Six quantum particles joined as a network of 9 bonds: bounds from springs

Six distinguishable particles of mass 1, except that number 6 has mass 2, move in the three-dimensional continuum at zero total momentum. They are bonded along 12, 13, 16, 23, 24, 25, 26, 45, 56, and H = Σpᵢ²/2mᵢ + Σ_bonds v(r), with ħ = 1. Bound the ground-state energy E for v = −1/r and v = r⁶.

Bounds are rounded outwards (lower ones down, upper ones up), and the constants in their formulas in the safe direction. Percentages come from the printed numbers.

If the kinetic energy is at least Σap², with each p conjugate to its bond, then E is at least the sum of the lowest levels e(a) of ap² + v. The naive split divides each particle's 1/2m equally among its bonds. Any springs kr²/2 on the bonds give a split that wastes nothing: if their ground state has ⟨r²⟩ = (3/2)D on a bond, then a = kD²/2 and p = Σₗ⟨rₗ·r⟩pₗ/⟨r²⟩ (optimized Hall–Post). In the tables D, a and e are rounded down in turn, and sums count each bond of a row. For k = 1 the normal modes' z = ω² solve (z² − 5z + 5)(2z³ − 23z² + 79z − 77) = 0, and are 1.38, 1.66, 3.62, 3.89, 5.95, so Σω = ΣD ≈ 8.78.
bonds | naive a | D | a
12, 25 | 1/6 + 1/10 = 4/15 | 0.94420 | 0.44575
13, 45 | 1/6 + 1/4 = 5/12 | 1.09746 | 0.60220
16, 56 | 1/6 + 1/12 = 1/4 | 0.89697 | 0.40227
23, 24 | 1/10 + 1/4 = 7/20 | 1.05615 | 0.55772
26 | 1/10 + 1/12 = 11/60 | 0.78892 | 0.31119

For v = −1/r, scaling gives e(a) = −0.25/a. The best springs obey k ∝ 1/D^(3/2), solved by iteration (0.04 s) and rounded.
bond | naive e | e at k = 1 | tuned k | D | a | e
12 (×2) | −0.9375 | −0.5609 | 0.64 | 1.1889 | 0.4523 | −0.5528
13 (×2) | −0.6000 | −0.4152 | 0.4 | 1.6321 | 0.5327 | −0.4694
16 (×2) | −1.0000 | −0.6215 | 0.77 | 1.0571 | 0.4302 | −0.5812
23 (×2) | −0.7143 | −0.4483 | 0.43 | 1.5516 | 0.5176 | −0.4830
26 | −1.3637 | −0.8034 | 1 | 0.8857 | 0.3922 | −0.6375
Summing over bonds gives E ≥ −7.8673 (naive), −4.8952 (k = 1) and −4.8103 (tuned k). Parabolas α + 0.182 kr²/2 that touch v lie above it, so envelope theory gives Σα + (3/2)Σω ≤ −6.4093 + 10.0137 × √0.182, and E ≤ −2.1373. A Gaussian with variances sD has ⟨H⟩ ≤ 2.5035/s − 6.3934/√s, so E ≤ −4.0818 at s = 0.613. Write it as exp(−ρ²/4s). Any function of this hyperradius ρ sees at most −0.66760∇² − 23.498/ρ in 15 dimensions, the operator that reproduces those terms, so E ≤ −4.2197. A sum of 50 Gaussians reaches −4.4723 (12 s).
Thus −4.8103 ≤ E ≤ −4.4723. Relative to the best upper bound, the three splits fall short by 76%, 9.5% and 7.6%, and the envelope misses by 52%. Tuning the springs closes 20% of the gap left at k = 1.

For v = r⁶, scaling gives e(a) ≥ 4.33859 a^(3/4). The best springs obey k ∝ D², solved by iteration (0.04 s) and rounded.
bond | naive e | e at k = 1 | tuned k | D | a | e
12 (×2) | 1.609 | 2.3668 | 0.83 | 1.02663 | 0.43739 | 2.3334
13 (×2) | 2.250 | 2.9658 | 1 | 1.12453 | 0.63228 | 3.0763
16 (×2) | 1.533 | 2.1914 | 0.79 | 1.00316 | 0.39750 | 2.1719
23 (×2) | 1.974 | 2.8000 | 0.95 | 1.09617 | 0.57075 | 2.8489
26 | 1.215 | 1.8076 | 0.65 | 0.90765 | 0.26774 | 1.6148
Summing over bonds gives E ≥ 15.947 (naive), 22.4556 (k = 1) and 22.4758 (tuned k). Parabolas α + 4.14 kr²/2 that touch v lie below it, so envelope theory gives Σα + (3/2)Σω ≥ −8.360 + 12.316 × √4.14, and E ≥ 16.699. A Gaussian with variances sD has ⟨H⟩ ≤ 3.0792/s + 1093.0 s³, so E ≤ 23.454 at s = 0.175. Functions of its hyperradius see at most −0.82112∇² + 0.22560 ρ⁶ in 15 dimensions, so E ≤ 23.123. A sum of 50 Gaussians reaches 22.808 (2.4 s).
Thus 22.4758 ≤ E ≤ 22.808. Relative to the best upper bound, the three splits fall short by 30%, 1.5% and 1.5%, and the envelope misses by 27%. Tuning the springs closes 6% of the gap left at k = 1.